7 repelling beads joined by 9 springs

Classical beads a to g move in three dimensions. Each of the springs ab, ag, bc, bd, be, bg, cd, de, ef has the energy r²/2, and each of the 21 pairs of beads adds 1/r, r being their distance. Springs can cross. Enclose the lowest energy E₀.

Bounds are rounded outwards (lower ones down, upper ones up), the best c down, and energies in other dimensions up. Gaps come from the printed bounds.

For any w > 0, 1/r ≥ m(w) − wr²/2 with m = (3/2)w^(1/3), and equality at w = 1/r³. Giving each pair a weight w leaves Σ m(w) plus a quadratic form in the positions, with the matrix Ω = L − L(w), where L is the springs' graph Laplacian and L(w) that of the weights. So Ω ⪰ 0 proves E₀ ≥ Σ m(w).

Equal weights. The degrees are 2, 5, 2, 3, 3, 1, 2, and det(λ − L) = λ(λ − 3)(λ⁵ − 15λ⁴ + 80λ³ − 184λ² + 176λ − 56). Its lowest nonzero root, 0.647, must cover the eigenvalue 7w of L(w), so w = 0.09242 (rounded down) and E₀ ≥ 14.24.

Paths. There are 9, 9, 3 pairs at graph distances D = 1, 2, 3. Try w = c/D³. By Cauchy–Schwarz a pair's r² is at most D times the sum of r² along a shortest path, so it loads each spring there by c/D², shared equally among such paths. The loads, divided by c, are
be: 1 + (7/2)/4 + (5/2)/9 = 2.1528
ab bg: 1 + 3/4 + 1/9 = 1.8611
ef: 1 + 2/4 + 3/9 = 1.8333
bc: 1 + (5/2)/4 + (1/2)/9 = 1.6806
bd: 1 + 2/4 = 1.5
de: 1 + (3/2)/4 + (1/2)/9 = 1.4306
cd: 1 + (1/2)/4 + (1/2)/9 = 1.1806
ag: 1
Loads up to 1 keep Ω ⪰ 0, so c ≈ 0.4645. The unrounded c gives m ≈ 1.1617, 0.5808, 0.3872 and E₀ ≥ 16.84. Testing Ω directly allows c = 0.559, for 17.91.

Free weights. E is convex in the Gram matrix of the beads, so its minimum in 6 dimensions is easy to find, and its unrounded distances give the best w, here rounded down.
pairs | D | r | w | m
ab bg | 1 | 1.259 | 0.501 | 1.19134
ag | 1 | 0.965 | 1.11 | 1.55310
bc | 1 | 1.234 | 0.531 | 1.21466
bd | 1 | 1.101 | 0.749 | 1.36223
be | 1 | 1.414 | 0.353 | 1.06011
cd | 1 | 1.018 | 0.947 | 1.47302
de | 1 | 1.085 | 0.782 | 1.38195
ef | 1 | 1.236 | 0.53 | 1.21390
ac cg | 2 | 2.159 | 0.0993 | 0.69461
ad dg | 2 | 2.312 | 0.0809 | 0.64875
ae eg | 2 | 2.445 | 0.0684 | 0.61345
bf | 2 | 2.628 | 0.0551 | 0.57079
ce | 2 | 2.039 | 0.117 | 0.73365
df | 2 | 2.210 | 0.0925 | 0.67838
af fg | 3 | 3.523 | 0.0228 | 0.42534
cf | 3 | 3.219 | 0.0299 | 0.46557
Ω has the diagonal 0.118, 2.31, 0.177, 0.268, 1.081, 0.247, 0.118, and exact elimination finds only the positive pivots 0.118, 0.193, 0.08, 0.05, 0.02, 0.0006. So E₀ ≥ 18.8543. Weights of 14 digits (<0.01 s) give 18.863060, and with the best of 150 descents in 3D,
18.863060 ≤ E₀ ≤ 18.863061.

Relative to the upper bound, the gap is 25% with equal weights, 11% with paths, 5.1% with the best c and under 0.0001% with free weights. The relaxed optimum spans 3 dimensions (numerically), with Σx² = 9.77, 3.43, 0.465 along its principal axes. The best energies found in 1D (20.7823) and in 2D (18.8912) obey the same bound.